Building the Kantorovich potential of three electrons on 8 sites of a triangular lattice

A finite lattice model has three electrons, at most one per site. Along two unit vectors at 60°, the sites are A (2,0), B (3,0), C (4,0), D (1,1), E (2,1), F (3,1), G (0,2), H (1,2):

    A B C
   D E F
  G H

The Coulomb pair energy 120/r is rounded to w = 120, 69, 60, 45, 35 at squared distances r² = 1, 3, 4, 7, 12. The mean occupations are ρ = A 0.3, B 0.3, C 0.5, D 0.5, E 0.4, F 0.3, G 0.3, H 0.4. A plan is a mixture of configurations (lists of occupied sites) with these means, and V is the least mean repulsion of any plan. No quantum state with these occupations has less.

The pair energies are
    B   C   D   E   F   G   H
A 120  60 120 120  69  60  69
B     120  69 120 120  45  60
C          45  69 120  35  45
D             120  60 120 120
E                 120  69 120
F                      45  69
G                         120

Given any potential u on the sites, call a configuration's repulsion minus its sum of u its net energy. If c is the lowest of the 56 net energies, averaging gives V ≥ c + Σ u_i ρ_i. Start from the potential of ρ less the one unit of charge nearest the site (its own first), rounded: u = A 156, B 168, C 109, D 169, E 199, F 152, G 114, H 154. The lowest is AFH, with c = 207 − 156 − 152 − 154 = −255, so V ≥ −255 + 457.2 = 202.2.

If every lowest configuration has at most k electrons in a set S, but ρ(S) > k, raising u on S by δ gains δ(ρ(S) − k), until a fuller configuration ties. Each step scans many sets for an S with a large gain. It lists the configurations that are lowest, then one that ties with them soonest and its present net energy.
1. S = BCD has ρ = 1.3 but gets none from AFH. CDE has 2 there, at 234 − 109 − 169 − 199 = −243, so δ = 12/2 = 6. Now u = (156, 174, 115, 175, 199, 152, 114, 154), c = −255, V ≥ 210.
2. S = ADG has ρ = 1.1 but gets 1 from AFH, CDE, CEG. AFG has 2 there, at 174 − 156 − 152 − 114 = −248, so δ = 7. Now u = (163, 174, 115, 182, 199, 152, 121, 154), c = −262, V ≥ 210.7.
3. S = ABC has ρ = 1.1 but gets 1 from AFG, AFH, CDE, CEG. ACH has 2 there, at 174 − 163 − 115 − 154 = −258, so δ = 4. Now u = (167, 178, 119, 182, 199, 152, 121, 154), c = −266, V ≥ 211.1.
4. S = B has ρ = 0.3 but gets none from ACH, AFG, AFH, CDE, CEG. BDH has 1 there, at 249 − 178 − 182 − 154 = −265, so δ = 1. Now u = (167, 179, 119, 182, 199, 152, 121, 154), c = −266, V ≥ 211.4.
5. S = BCF has ρ = 1.1 but gets 1 from ACH, AFG, AFH, BDH, CDE, CEG. BDF has 2 there, at 249 − 179 − 182 − 152 = −264, so δ = 2. Now u = (167, 181, 121, 182, 199, 154, 121, 154), c = −268, V ≥ 211.6.

The lowest configurations can now be mixed into ρ, and such a plan attains the bound:
probability | configuration | repulsion | sum of u
0.2 | BDH | 69 + 60 + 120 = 249 | 517
0.2 | CDE | 45 + 69 + 120 = 234 | 502
0.2 | CEG | 69 + 35 + 69 = 173 | 441
0.1 | ACH | 60 + 69 + 45 = 174 | 442
0.1 | AFG | 69 + 60 + 45 = 174 | 442
0.1 | AFH | 69 + 69 + 69 = 207 | 475
0.1 | BDF | 69 + 120 + 60 = 249 | 517
Hence V = 0.2·249 + 0.2·234 + 0.2·173 + 0.1·174 + 0.1·174 + 0.1·207 + 0.1·249 = 211.6, which is 126.2 below the mean field, Σ_{i<j} w_ij ρ_i ρ_j = 337.8. Relative to that 126.2, the gap was 7.4% initially, 1.3% after step 1, 0.40% after step 3 and 0.16% after step 4.